N-representability conditions along a potential curve: starting from 6 electrons in 6 orbitals of the triplet [CH]OCC=C with its C3–C4–C5–H10 dihedral at 0°

We compare three geometries.
A. The triplet C₄H₆O (SMILES [CH]OCC=C, with its heavy atoms numbered from the left), turned about its C4–C5 bond so that the dihedral C3–C4–C5–H10 is 0° (from 3°). Bond lengths in Å: C4–C5 1.32; C4–H9 1.08.
B. The triplet C₄H₆O, turned about its C4–C5 bond so that the dihedral C3–C4–C5–H10 is 50° (from 3°). Bond lengths in Å: C4–C5 1.32; C4–H9 1.08.
C. The triplet C₄H₆O, turned about its C4–C5 bond so that the dihedral C3–C4–C5–H10 is 88° (from 3°). Bond lengths in Å: C4–C5 1.32; C4–H9 1.08.

We keep 6 electrons in 6 localized ROHF/6-31G orbitals of the triplet, and freeze the other 32. Filled in the mean field: 1 = σ(C4–H9), 2 = π(C4–C5). Half filled: 3 = sp(C1), 4 = p(C1). Empty: 5 = π*(C4–C5), 6 = σ*(C4–H9).

H = Σ h_pq E_pq + ½ Σ (pq|rs)(E_pq E_rs − δ_qr E_ps), where E_pq = a_p†a_q + b_p†b_q, and a and b annihilate up and down electrons. Our bounds are for this finite model, defined by these rounded integrals, with h_pq = h_qp, (pq|rs) = (qp|rs) = (rs|pq) and all others zero. Repulsion integrals under 10 were replaced by their mean field. All energies are in millihartree. H leaves out the nuclear repulsion and the frozen electrons' energy, which change with the geometry, so only the gaps can be compared between geometries. Each integral is given at A/B/C.
h11 = −2419/−2418/−2410, h22 = −1898/−1889/−1855, h33 = −1528/−1538/−1544, h44 = −1453/−1465/−1473, h55 = −1635/−1645/−1666, h66 = −1505/−1510/−1517, h12 = 4/37/65, h13 = 0/1/1, h14 = 0/0/−1, h15 = 0/10/18, h16 = −162/−162/−159, h23 = 5/11/13, h24 = −1/0/0, h25 = −232/−230/−228, h34 = 0/0/−19, h35 = 0/−1/−2, h36 = 1/−1/−1, h45 = −9/−38/−37, h46 = 1/−3/−4, h56 = −9/−65/−116
(11|11) = 692/690/686, (11|22) = 372/372/371, (11|33) = 157/159/161, (11|44) = 156/158/160, (11|55) = 400/400/401, (11|66) = 646/645/642, (22|22) = 446/442/434, (22|33) = 165/167/167, (22|44) = 165/168/169, (22|55) = 462/461/457, (22|66) = 371/370/368, (33|33) = 583/584/583, (33|44) = 494/494/492, (33|55) = 163/165/167, (33|66) = 155/156/158, (44|44) = 546/546/544, (44|55) = 164/167/169, (44|66) = 155/157/158, (55|55) = 503/502/501, (55|66) = 399/399/399, (66|66) = 653/651/649
(12|12) = 19/19/19, (15|15) = 26/25/25, (16|16) = 160/160/161, (25|25) = 139/138/136, (26|26) = 12/12/12, (34|34) = 45/45/45, (56|56) = 19/18/18
(11|15) = 0/−10/−18, (11|25) = 115/113/112, (11|45) = 0/13/16, (22|16) = 76/74/72, (22|34) = 0/0/10, (22|45) = 11/15/18, (33|16) = 11/12/14, (33|23) = 0/−10/−11, (33|25) = 12/12/13, (33|45) = −13/−18/−22, (44|16) = 12/14/15, (44|25) = 12/12/13, (44|45) = −15/−20/−25, (55|16) = 90/89/88, (55|45) = 12/16/20, (55|56) = 0/0/−10, (66|15) = 0/0/−15, (66|25) = 112/111/108, (66|45) = 0/13/16
(12|15) = 21/21/21, (12|26) = 13/13/12, (12|56) = 16/16/15, (15|26) = 15/15/14, (15|56) = 19/19/18, (16|25) = 39/38/37, (24|25) = 0/0/10, (26|56) = 15/14/14

We want one set of conditions that bounds the energy E of the lowest triplet well at all three geometries. Which are needed where? The variational 2-RDM (two-electron reduced density matrix) lower bound, or bootstrap, is a semidefinite program. Its unknowns are the one- and two-body moments (expectation values), and it minimizes ⟨H⟩ under conditions that the true state meets. The moments that it finds, the minimizer, need not be those of any state. They can be taken real, and averaged over spin rotations. For an open shell, averaging over rotations makes the program smaller but the bound weaker. We start with the sum rules ⟨N⟩ = 6, ⟨E_pq N⟩ = 6⟨E_pq⟩ and ⟨S²⟩ = 2, and with ⟨O†O⟩ ≥ 0 for every O that removes two electrons (the P condition), adds two (Q) or moves one (G). At each step we try further conditions, going on to larger ones, up to a limit, if none gains much. We shortlist them by their results, and from that list keep the cheapest that lowers the largest gap at least two thirds as much as the best.

For orbital 1, say, α1 = a1†a1, β1 = b1†b1, α1′ = 1 − α1, n1 = E11, m1 = 2 − n1, q1 = n1 − 1, S1 is its spin, and z1, s1 and d1 project on zero, single and double occupation. Numbers are computed in floating point unless they are called proved. Proved bounds are rounded outwards. Unproved energies and gains can be off by 1 in their last digit, as we round them so that they add up. Working uses the printed numbers, an expectation value given without working uses the unrounded moments, and a 0 may be a small number rounded.

The upper bounds come from trial states. Their main configurations are given as the number of electrons in each orbital, with their weights rounded down.
At A, the lowest triplet eigenvector is at −7336.564, with 221100 95.3%, 201120 3.6%, 021102 0.73%, 111111 0.19%, 001122 0.03%.
At B, the lowest triplet eigenvector is at −7328.342, with 221100 94.7%, 201120 4.1%, 021102 0.75%, 111111 0.22%, 201111 0.04%, 001122 0.03%.
At C, the lowest triplet eigenvector is at −7273.524, with 221100 92.2%, 201120 5.9%, 021102 0.79%, 111111 0.34%, 201111 0.27%, 111120 0.17%.

Step 1. P, Q and G leave gaps of 1.827, 1.984 and 2.809.

We look at A. We show a few of the moments, rounded, in units of 10⁻⁴. We mostly pick ones that differ a lot from the trial state's, or that a test below depends on.
moment | meaning | trial state | minimizer
d5 | π*(C4–C5) doubly occupied | 371 | 390
S2·S3 | spin correlation of π(C4–C5) and sp(C1) | 0 | 79
S3·S6 | spin correlation of sp(C1) and σ*(C4–H9) | 0 | 38
S4·S5 | spin correlation of p(C1) and π*(C4–C5) | 0 | −100
S4·S6 | spin correlation of p(C1) and σ*(C4–H9) | 0 | 42
E52² | a pair from π(C4–C5) to π*(C4–C5) | −3766 | −3832
E61² | a pair from σ(C4–H9) to σ*(C4–H9) | −1743 | −1853
Against the trial state, the minimizer changes the terms of H that move no electrons by +2.28. Among the others, it saves most on moving a pair from σ(C4–H9) to σ*(C4–H9) (−1.76), then a pair from π(C4–C5) to π*(C4–C5) (−0.92), then two electrons from σ(C4–H9) and π(C4–C5) to π*(C4–C5) and σ*(C4–H9) (−0.90).

To find the numbered tests, we scan thousands of simple inequalities at the minimizer, and pick a few that it breaks, favouring short ones with a large estimated gain.

(1) The spin of p(C1) can couple to π*(C4–C5) only while that holds one electron, and S4·S5 is −¾ in a singlet and ¼ in a triplet. So S4·S5 ≥ −¾ s5.
⟨¾ s5 + S4·S5⟩ = ¾(5) + (−100) ≈ −96, which is impossible. The trial state gives 15.3.

We look at B.
moment | meaning | trial state | minimizer
d5 | π*(C4–C5) doubly occupied | 420 | 441
S4·S5 | spin correlation of p(C1) and π*(C4–C5) | 0 | −154
S4·S6 | spin correlation of p(C1) and σ*(C4–H9) | 0 | 45
E52² | a pair from π(C4–C5) to π*(C4–C5) | −3980 | −4056
E61² | a pair from σ(C4–H9) to σ*(C4–H9) | −1769 | −1889
Against the trial state, the minimizer changes the terms of H that move no electrons by +2.76. Among the others, it saves most on moving a pair from σ(C4–H9) to σ*(C4–H9) (−1.92), then a pair from π(C4–C5) to π*(C4–C5) (−1.06), then two electrons from σ(C4–H9) and π(C4–C5) to π*(C4–C5) and σ*(C4–H9) (−0.76).

(2) An odd number of electrons in σ(C4–H9), p(C1) and σ*(C4–H9) leaves a net spin. With Y = m1 + q4 − n6 and T = S1 − S4 − 2 S5 − S6, Y + 2Tz is odd, so its square is at least 1, and averaging over rotations gives 3Y² + 4T² ≥ 3.
⟨Y²⟩ = ⟨1 + m1 + n6 + 2 z1 − s4 + 2 d6 + 2 m1q4 − 2 m1n6 − 2 q4n6⟩ = 10000 + 207 + 206 + 2(99) − 9992 + 2(95) + 2(−20) − 2(395) − 2(−20) = 19
⟨T²⟩ = ⟨¾ s1 + ¾ s4 + 3 s5 + ¾ s6 − 2 S1·S4 − 4 S1·S5 − 2 S1·S6 + 4 S4·S5 + 2 S4·S6 + 4 S5·S6⟩ = ¾(9) + ¾(9992) + 3(17) + ¾(15) − 2(10) − 4(2) − 2(−3) + 4(−154) + 2(45) + 4(−10) = 6975
⟨3Y² + 4T² − 3⟩ = 3(19) + 4(6975) − 30000 = −2043, which is impossible. The trial state gives 222.

We look at C.
moment | meaning | trial state | minimizer
d5 | π*(C4–C5) doubly occupied | 618 | 650
S2·S3 | spin correlation of π(C4–C5) and sp(C1) | 0 | 131
S4·S5 | spin correlation of p(C1) and π*(C4–C5) | 0 | −349
E52² | a pair from π(C4–C5) to π*(C4–C5) | −4715 | −4807
E61² | a pair from σ(C4–H9) to σ*(C4–H9) | −1827 | −1963
Against the trial state, the minimizer changes the terms of H that move no electrons by +4.96. Among the others, it saves most on moving a pair from σ(C4–H9) to σ*(C4–H9) (−2.19), then a pair from π(C4–C5) to π*(C4–C5) (−1.25), then two electrons from σ(C4–H9) and π(C4–C5) to π*(C4–C5) and σ*(C4–H9) (−0.89).

(3) An odd number of electrons in p(C1) leaves a net spin. With Y = q4 and T = S4 + 2 S5 + 2 S6, Y + 2Tz is odd, so 3Y² + 4T² ≥ 3.
⟨Y²⟩ = ⟨1 − s4⟩ = 10000 − 9987 = 13
⟨T²⟩ = ⟨¾ s4 + 3 s5 + 3 s6 + 4 S4·S5 + 4 S4·S6 + 8 S5·S6⟩ = ¾(9987) + 3(87) + 3(56) + 4(−349) + 4(54) + 8(−40) ≈ 6419
⟨3Y² + 4T² − 3⟩ = 3(13) + 4(6419) − 30000 = −4285, which is impossible. The trial state gives 124.

(4) W = 3 S4·S5 − S3·S5 vanishes unless π*(C4–C5) has an unpaired electron. If only orbital 4 has one too, W ≥ −9/4, and if only 3 has, W ≥ −¼. If both have, W is ½ in the quartet and −½ ± ½√13 in the doublets. So, rounding down, W ≥ −(19/8) s5.
⟨(19/8) s5 + 3 S4·S5 − S3·S5⟩ = (19/8)(87) + 3(−349) − 87 ≈ −927, which is impossible. The trial state gives 168.

Erdahl's T1 condition is ⟨O†O + OO†⟩ ≥ 0 for any sum O of products of three annihilators. The three-body terms cancel. T2 is like T1, but for products of a creator followed by two annihilators. Braces limit O to some orbitals. Three sets in braces give the orbitals for each of O's three factors. Doublet or quartet limits O to that spin. We can ask that a few orbitals have a positive reduced density matrix, with only the electron numbers and spins that the other orbitals can complete. Its higher moments are new unknowns, shared with any other condition on those orbitals.
A condition's cost is its number of Lagrange multipliers: one for an equation or inequality, and r(r + 1)/2 for each spin block with r rows, which makes 2034 for P, Q and G. Its gain is the rise in the bound when we add it and solve again.
To search for good orbitals for a type of condition, we estimate the gains of many choices at one geometry, solve with up to three of the most promising, and list the best at that geometry. Other candidates may just take the orbitals of a numbered test. In all we solve with 16 conditions, and list 11.
condition | cost | gain at A | gain at B | gain at C | largest gap
(2) alone | 1 | 0.006 | 0.022 | 0.123 | 2.686
(3) alone | 1 | 0.007 | 0.022 | 0.148 | 2.661
(1) for every choice of orbitals | 30 | 0.029 | 0.053 | 0.162 | 2.647
quartet T1 on {1,2,4,5,6} | 55 | 0.026 | 0.083 | 0.370 | 2.439
doublet T2 on {3,4,5}†{3,4}{3,4} | 78 | 0.016 | 0.056 | 0.399 | 2.410
density matrix of {1,5,6} | 103 | 0.902 | 0.666 | 0.647 | 2.162
density matrix of {4,5,6} | 103 | 0.040 | 0.100 | 0.333 | 2.476
density matrix of {3,4,5} | 103 | 0.058 | 0.142 | 0.596 | 2.213
(4) for every choice of orbitals | 120 | 0.038 | 0.055 | 0.189 | 2.620
quartet T1 | 210 | 0.029 | 0.086 | 0.380 | 2.429
quartet T2 on {1,2,5,6} | 300 | 1.239 | 1.269 | 1.413 | 1.396
We keep quartet T2 on {1,2,5,6}, and the gaps become 0.588, 0.715 and 1.396.

Step 2. The largest gap is at C.
moment | meaning | trial state | minimizer
z2 | π(C4–C5) empty | 633 | 650
S2·S3 | spin correlation of π(C4–C5) and sp(C1) | 0 | 271
S2·S4 | spin correlation of π(C4–C5) and p(C1) | 0 | −43
S4·S5 | spin correlation of p(C1) and π*(C4–C5) | 0 | −457
E54 | an electron from p(C1) to π*(C4–C5) | 47 | 145

(5) Let T = S2 + S4 + S5, the spin of π(C4–C5), p(C1) and π*(C4–C5), and X = s4 − s2 − s5. If just 4 is singly occupied, X = 1 and a spin is left over, so T² ≥ ¾. Otherwise X ≤ 0. So T² ≥ ¾X.
⟨T² − ¾X⟩ = ⟨(3/2) s2 + (3/2) s5 + 2 S2·S4 + 2 S2·S5 + 2 S4·S5⟩ = (3/2)(77) + (3/2)(102) + 2(−43) + 2(5) + 2(−457) = −721.5, which is impossible. The trial state gives 184. Mixing in 721.5/905.5 ≈ 80% of the trial state would repair it, so alone it can close at most that much of the gap.

(6) The spin of sp(C1) can couple to π(C4–C5) only while that holds one electron. So S2·S3 ≤ ¼ s2.
⟨¼ s2 − S2·S3⟩ = ¼(77) − 271 ≈ −252, which is impossible. The trial state gives 13.5.

We solve with 15 conditions, and list 8.
condition | cost | gain at A | gain at B | gain at C | largest gap
(5) alone | 1 | 0.034 | 0.034 | 0.121 | 1.275
quartet T2 on {5}†{2,5,6}{4,5,6} | 21 | 0.081 | 0.110 | 0.242 | 1.154
(6) for every choice of orbitals | 30 | 0.104 | 0.108 | 0.207 | 1.189
doublet T2 on {2,5}†{3}{2,3,4} | 55 | 0.046 | 0.048 | 0.404 | 0.992
quartet T2 on {4,5}†{2,5,6}{4,5,6} | 78 | 0.083 | 0.111 | 0.261 | 1.135
T1 on {1,2,5,6} | 220 | 0.358 | 0.336 | 0.485 | 0.911
T1 on {2,3,4,5} | 220 | 0.167 | 0.228 | 0.687 | 0.709
T2 on {3,4,5}†{3,4}{3,4,5} | 345 | 0.104 | 0.172 | 0.572 | 0.824
We keep T1 on {2,3,4,5}, and the gaps become 0.421, 0.487 and 0.709.

Step 3. The largest gap is at C.
moment | meaning | trial state | minimizer
q3n6 | excess electrons in sp(C1) times electrons in σ*(C4–H9) | 0 | 33
S1·S3 | spin correlation of σ(C4–H9) and sp(C1) | 0 | 51
S4·S5 | spin correlation of p(C1) and π*(C4–C5) | 0 | −71
S4·S6 | spin correlation of p(C1) and σ*(C4–H9) | 0 | −21
E61E52 | electrons from σ(C4–H9) to σ*(C4–H9) and from π(C4–C5) to π*(C4–C5) | −645 | −748

(7) This tests the spins and occupations of p(C1), π*(C4–C5) and σ*(C4–H9) with the T2 operators u = b5†a4a5 and v = b6†a4a6, writing (u,v) for ⟨u†v + vu†⟩.
(u,u) = ⟨α4α5β5′ + α4′α5′β5⟩ = ⟨½ n5 − d5 + ⅔ S4·S5⟩ = ½(1332) − 620 + ⅔(−71) ≈ −1.3, which is already impossible
(v,v) = ⟨α4α6β6′ + α4′α6′β6⟩ = ⟨½ n6 − d6 + ⅔ S4·S6⟩ = ½(245) − 87 + ⅔(−21) = 21.5
(u,v) = ⟨−a5†b6†b5a6⟩ = ⟨⅔ S5·S6⟩ = ⅔(−45) = −30
For O = 2u + v, (O,O) = 4(−1.3) + 21.5 + 4(−30) ≈ −104, which is impossible. The trial state gives 49. So alone it can close at most 104/153 ≈ 68% of the gap.

(8) An orbital that is empty or doubly occupied acts as a spin ½ (Anderson's pseudospin), which adding a pair flips. W = ¼[(n3 − 1)(n6 − 1) + (E36² + E63²)] is a product of the pseudospins of sp(C1) and σ*(C4–H9). It is ¼ or −¾ if neither is singly occupied, and otherwise 0. So W ≤ ¼(1 − s3).
⟨¼(1 − s3) − W⟩ = ⟨¼ + ¼ q3 − ¼ s3 − ¼ q3n6 − ½ E63²⟩ = 2500 + ¼(4) − ¼(9994) − ¼(33) − ½(1) = −6.25, which is impossible. The trial state gives 0.2.

We solve with 20 conditions, and list 9.
condition | cost | gain at A | gain at B | gain at C | largest gap
(7) alone | 1 | 0.000 | 0.004 | 0.010 | 0.699
(8) alone | 1 | 0.001 | 0.005 | 0.002 | 0.707
(8) for every choice of orbitals | 30 | 0.001 | 0.005 | 0.002 | 0.707
quartet T2 on {4,5}†{1,5}{2,6} | 36 | 0.001 | 0.007 | 0.025 | 0.684
density matrix of {1,5,6} | 103 | 0.242 | 0.255 | 0.319 | 0.390
density matrix of {4,5,6} | 103 | 0.003 | 0.018 | 0.025 | 0.684
T1 on {1,2,5,6} | 220 | 0.269 | 0.281 | 0.356 | 0.353
doublet T2 on {1,5,6}†{1,2}{5,6} | 300 | 0.231 | 0.238 | 0.195 | 0.514
doublet T2 on {1,2,5,6}†{1}{2,5,6} | 300 | 0.192 | 0.195 | 0.175 | 0.534
We keep the density matrix of {1,5,6}, and the gaps become 0.179, 0.232 and 0.390.

Step 4. The largest gap is at C.
moment | meaning | trial state | minimizer
S1·S3 | spin correlation of σ(C4–H9) and sp(C1) | 0 | 50
S3·S5 | spin correlation of sp(C1) and π*(C4–C5) | 2 | −11
S4·S5 | spin correlation of p(C1) and π*(C4–C5) | 0 | −61
E45E64 | electrons from π*(C4–C5) to p(C1) and from p(C1) to σ*(C4–H9) | −127 | 124
E61E52 | electrons from σ(C4–H9) to σ*(C4–H9) and from π(C4–C5) to π*(C4–C5) | −645 | −690

(9) This tests the amplitude for moving an electron from π*(C4–C5) to σ*(C4–H9) with the T2 operators u = b5†a4a5, v = b5†a4a6 and w = b6†a4a5.
(u,u) = ⟨α4α5β5′ + α4′α5′β5⟩ = ⟨½ n5 − d5 + ⅔ S4·S5⟩ = −3, which is already impossible
(v,v) = ⟨α4β5′α6 + α4′β5α6′⟩ = ⟨¼ n5 + ¼ n6 − ¼ q4n5 + ¼ q4n6 − ¼ n5n6 + ⅓ S4·S5 + ⅓ S4·S6 + ⅓ S5·S6⟩ = 309
(w,w) = ⟨α4α5β6′ + α4′α5′β6⟩ = ⟨¼ n5 + ¼ n6 + ¼ q4n5 − ¼ q4n6 − ¼ n5n6 + ⅓ S4·S5 + ⅓ S4·S6 + ⅓ S5·S6⟩ = 326
(u,v) = ⟨a6†a5α4 − a6†a5β5⟩ = ⟨⅙ E65 − ½ n5E65 + ⅙ E65q4 − ⅙ E45E64⟩ = −88
(u,w) = ⟨b6†b5 − b6†b5α4 − b6†b5α5⟩ = ⟨⅙ E65 − ½ n5E65 − ⅓ E65q4 − ⅙ E45E64⟩ = −88
(v,w) = ⟨−a6†b6†b5a5⟩ = ⟨−½ E65²⟩ = −45
For O = 5u + v + w, (O,O) = 25(−3) + 309 + 326 + 10(−88) + 10(−88) + 2(−45) = −1290, which is impossible. The trial state gives 597.

(10) The spin of π*(C4–C5) can't pair fully with sp(C1), p(C1) and σ*(C4–H9) at once. They have spin j ≤ 3/2, and its product with a spin ½ is at least −(j + 1)/2. So S5·(S3 + S4 + S6) ≥ −(5/4) s5.
⟨(5/4) s5 + S3·S5 + S4·S5 + S5·S6⟩ = (5/4)(75) + (−11) + (−61) + (−48) = −26.25, which is impossible. The trial state gives 44. So alone it can close at most 26.25/70.25 ≈ 37% of the gap.

We solve with 24 conditions, and list 11.
condition | cost | gain at A | gain at B | gain at C | largest gap
(10) alone | 1 | 0.002 | 0.003 | 0.002 | 0.388
(9) with any coefficients | 6 | 0.002 | 0.008 | 0.018 | 0.372
T1 on {1,3,6} | 37 | 0.002 | 0.006 | 0.010 | 0.380
doublet T2 on {3,4}†{1}{2,3,6} | 78 | 0.004 | 0.009 | 0.014 | 0.376
doublet T2 on {3,4}†{1}{3,5,6} | 78 | 0.005 | 0.013 | 0.021 | 0.369
density matrix of {1,4,5} | 103 | 0.006 | 0.014 | 0.011 | 0.379
density matrix of {4,5,6} | 103 | 0.013 | 0.032 | 0.043 | 0.347
quartet T2 on {1,2,4,5}†{2,5,6}{4,5,6} | 300 | 0.008 | 0.010 | 0.026 | 0.364
density matrix of {1,2,5,6} | 813 | 0.113 | 0.128 | 0.208 | 0.182
quartet T2 on {1,2,3,5}†{1,4,5,6}{2,4,5,6} | 820 | 0.008 | 0.018 | 0.047 | 0.343
T1 on {1,2,4,5,6} | 875 | 0.073 | 0.106 | 0.194 | 0.196
We keep the density matrix of {1,2,5,6}, and the gaps become 0.066, 0.104 and 0.182.

T2′ extends T2 by letting each of its two squares add its own single annihilators, on any of the same orbitals, to O.
The non-parallelity error, the largest gap less the smallest, has gone from 0.982 to 0.116. For comparison, P, Q and G would leave 0.083, 0.103 and 0.152 with all of T1 at a cost of 2695, or 0.004, 0.004 and 0.009 with all of T2′ at a cost of 30201.

For the member of the multiplet with Sz = S, which S₊ annihilates, instead of the average over rotations, P, Q and G alone would cost 5772 and leave an energy gap of 1.720 at A, 1.711 at B and 1.825 at C.

For the conditions that we kept, the Lagrange multipliers write H as a constant plus terms with nonnegative expectation values (a sum-of-squares certificate, too long to print). Rounding them and the trial states, checking in exact arithmetic and rounding the result outwards proves −7336.630 ≤ E(A) ≤ −7336.563, −7328.447 ≤ E(B) ≤ −7328.342 and −7273.707 ≤ E(C) ≤ −7273.524.
Evaluating the certificate in the trial state shows where the remaining gap at C is, rounded so as to add up: 0.017 in P, 0.025 in Q, 0.064 in G, 0.055 in T1 on {2,3,4,5}, 0.003 in the density matrix of {1,5,6} and 0.018 in the density matrix of {1,2,5,6}. The other condition has under 0.001.